Thermal correlation of the spin-½ transverse-field Ising ferromagnet on the pyrochlore lattice at T = 10

The infinite pyrochlore lattice has sites A, B, C and D in each cell (x,y,z). The bonds are A–B, A–B(−1,0,0), A–C, A–C(0,−1,0), A–D, A–D(0,0,−1), B–C, B–C(1,−1,0), B–D, B–D(1,0,−1), C–D, C–D(0,1,−1) and their translates, where a bare letter means cell 0. Each site has Pauli matrices X, Y, Z, and H is the sum of −XᵢXⱼ over bonds and −Zᵢ over sites. Bound ⟨X₁X₂⟩, where spin 1 is on A and spin 2 is on B, in any equilibrium state at temperature T = 10 that has all of H's symmetries.

Bounds are rounded outwards (lower ones down, upper ones up), unless marked "about". Gaps come from the printed numbers.

In equilibrium no local operator a can lower the free energy, which gives the energy–entropy balance ⟨a†[H,a]⟩/T ≥ ⟨a†a⟩ ln(⟨a†a⟩/⟨aa†⟩). The right side is convex, and so at least its tangent (1 + t)⟨a†a⟩ − c⟨aa†⟩ whenever c ≥ eᵗ.

Number the nearby sites 3 = B(−1,0,0), 4 = C, 5 = C(0,−1,0), 6 = D, 7 = D(0,0,−1), 8 = A(1,0,0), 9 = C(1,−1,0), 10 = D(1,0,−1). Then [H, X₁] = −2iY₁ and [H, Z₁] = 2iY₁X₂ + 2iY₁X₃ + 2iY₁X₄ + 2iY₁X₅ + 2iY₁X₆ + 2iY₁X₇, and so on. Symmetry, with complex conjugation, reduces the averages needed below to m₁ = ⟨X₁X₂⟩, m₂ = ⟨Y₁Y₂⟩, m₃ = ⟨Z₁Z₂⟩, m₄ = ⟨X₂X₃⟩, m₅ = ⟨X₂X₅⟩, m₆ = ⟨Z₁⟩, m₇ = ⟨Z₁X₂X₃⟩, m₈ = ⟨X₁X₂Z₄⟩ and m₉ = ⟨Z₁X₂X₅⟩. Each inequality is scaled to whole numbers.

For a lower bound:
a = Z₂ has ⟨a†a⟩ = 1, ⟨aa†⟩ = 1 and ⟨a†[H,a]⟩ = 12m₁, and with t = 0, c = 1 gives m₁ ≥ 0.
So m₁ ≥ 0.

For an upper bound:
a = X₁X₂ + Y₁Y₂ + Z₁Z₂ has ⟨a†a⟩ = 3 − 2m₁ − 2m₂ − 2m₃, ⟨aa†⟩ = 3 − 2m₁ − 2m₂ − 2m₃ and ⟨a†[H,a]⟩ = 24m₁ − 8m₄ − 16m₅, and with t = 0, c = 1 gives 3m₁ − m₄ − 2m₅ ≥ 0.
a = X₂ − iY₂ − X₁Z₂ has ⟨a†a⟩ = 3 + 2m₁ + 2m₆, ⟨aa†⟩ = 3 − 2m₁ − 2m₆ and ⟨a†[H,a]⟩ = 8 + 34m₁ + 2m₂ + 4m₄ + 8m₅ + 8m₆ + 2m₇ + 4m₈ + 4m₉, and with t = 1, c = 11/4 gives 61 − 122m₁ + 4m₂ + 8m₄ + 16m₅ − 174m₆ + 4m₇ + 8m₈ + 8m₉ ≥ 0.
a = −iY₂ − X₁Z₂ − iY₁ − Z₁X₂ has ⟨a†a⟩ = 4 + 4m₁ + 4m₂ − 4m₃, ⟨aa†⟩ = 4 − 4m₁ + 4m₂ + 4m₃ and ⟨a†[H,a]⟩ = 8 + 64m₁ + 8m₂ − 8m₃ + 8m₄ + 16m₅, and with t = 1, c = 11/4 gives 19 − 63m₁ + 19m₂ + 91m₃ + 4m₄ + 8m₅ ≥ 0.
a = −iY₂ − X₁Z₂ + iY₁ + Z₁X₂ has ⟨a†a⟩ = 4 + 4m₁ − 4m₂ + 4m₃, ⟨aa†⟩ = 4 − 4m₁ − 4m₂ − 4m₃ and ⟨a†[H,a]⟩ = 8 + 64m₁ − 8m₂ + 8m₃ + 8m₄ + 16m₅ + 16m₆, and with t = 1, c = 11/4 gives 19 − 63m₁ − 19m₂ − 91m₃ + 4m₄ + 8m₅ + 8m₆ ≥ 0.
Added with weights 164, 1, 20, 20, these make 821 − 2150m₁ + 4m₂ + 4m₄ + 8m₅ − 14m₆ + 4m₇ + 8m₈ + 8m₉ ≥ 0. As no m exceeds 1 in size, m₁ ≤ 871/2150, about 0.405.

Imposing this for every a on k connected sites, at 12 equally spaced t up to ±0.55, with stationarity and positive density matrices on k + 1 sites, is a semidefinite program. Gaps are relative to the last interval's midpoint, 0.173.
k | shapes of k sites | unknown averages | m₁ ≥ | m₁ ≤ | gap | time
1 | 1 | 4 | −0.002 | 0.999 | 579% | 0.1 s
2 | 1 | 23 | 0.045 | 0.367 | 186% | 0.2 s
3 | 3 | 190 | 0.076 | 0.269 | 112% | 5 s

At k = 3, the range is [−0.334, 0.975] without the balance inequalities, [0.075, 0.973] with only the negative t, [0.068, 0.272] with only the positive t, and [0.076, 0.311] with four t up to ±0.45. Leaving out stationarity gives [0.076, 0.278]. At other temperatures, with the t spaced to suit, it is [0.023, 0.031] at T = 40, [0.045, 0.076] at T = 20, [0.100, 0.973] at T = 5 and [0.124, 0.973] at T = 5/2.